Temple and Schur bounds for Cu₃Ni₂ as a cubane with a dangling site

Sites 1, 5 are Ni²⁺ (s = 1); sites 2, 3, 4 are Cu²⁺ (s = 1/2). H = Σ J Sᵢ·Sⱼ over 7 bonds (model values, cm⁻¹):
J = 40 on 1–2, 1–3, 1–4, 2–3, 3–4, 4–5
J = 30 on 2–4
Bound E(S), the lowest energy of total spin S, and find the ground state's spin.

Bounds are rounded outwards (lower ones down, upper ones up), and the terms of Schur's sum are rounded up. Errors and differences come from the printed numbers.

With S(…) summing spins, H is H₀ = 40 S₁·S₃ + 40 S(1,3)·S₂ + 40 S(1,2,3,5)·S₄ plus V = −10 S₂·S₄. If S(1,3), S(1,2,3) and S(1,2,3,5) have spins a, b and c, H₀ has Kambe's levels ε = 20 b(b+1) − 20 c(c+1) + 20 S(S+1) − 85. Also −10 S₂·S₄ ≥ −10×(1/2)×(1/2) = −2.5.

By Weyl, a sector's nth level is at least its nth ε − 2.5; ρ is this bound for n = 2. Its first Kambe state has ⟨H⟩ = η ≥ E, where each bond of V adds J × projection factors × the dot product of the groups it joins. V's squared elements w to other states follow from 6j symbols, and only nonzero ones are listed. Temple gives E ≥ η − Σw/(ρ − η) if η < ρ. The Schur complement gives E ≥ L if L < ρ and Σ w/(ε − 2.5 − L) ≤ η − L.

S = 1/2, 6 multiplets: (a, b, c) = (1/2, 0, 1) at ε = −110, (1/2, 1, 1) at −70, (3/2, 1, 1) at −70, (1/2, 1, 0) at −30, …
  η = −110 + 0 = −110, and ρ = −72.5.
  To (1/2, 1, 1) at −70: w = 10²×1/8 = 12.5
  To (1/2, 1, 0) at −30: w = 10²×1/16 = 6.25
  Temple: E ≥ −110 − 18.75/37.5 ≥ −110.500.
  Schur: L = −110.41 works, as 12.5/37.91 + 6.25/77.91 ≤ 0.32973 + 0.08023 = 0.40996 ≤ 0.41.

S = 3/2, 7 multiplets: (a, b, c) = (1/2, 1, 2) at ε = −90, (3/2, 1, 2) at −90, (1/2, 0, 1) at −50, (1/2, 1, 1) at −10, …
  η = −90 − 10×(1/4)×(−3/2) = −86.25. The lowest ε is degenerate, so Weyl's E ≥ −92.5 stands.

Diagonalization certifies −110.35261 ≤ E(1/2) ≤ −110.35260. Errors from that upper end, relative to η − E ≈ −110 + 110.3526 = 0.3526, with Schur and Ritz keeping the lowest Kambe states exactly:
  Weyl: ≥ −112.5 (609%)
  Temple: ≥ −110.500 (42%)
  1 state: ≥ −110.41 (16%), ≤ −110 (100%)
  3 states: ≥ −110.3546 (0.57%), ≤ −110.292 (17%)
  5 states: ≥ −110.35261 (<0.01%), ≤ −110.35260 (<0.01%)
Second-order perturbation theory, −110 − 12.5/40 − 6.25/80 ≈ −110.391, is too low by 11% of η − E.

For other spins Weyl gives E(5/2) ≥ −32.5 from (3/2, 2, 3), E(7/2) ≥ 107.5 from (3/2, 2, 3). So S = 1/2 is lowest, by between −92.5 + 110.3526 = 17.8526 and −86.25 + 110.35261 = 24.10261 cm⁻¹.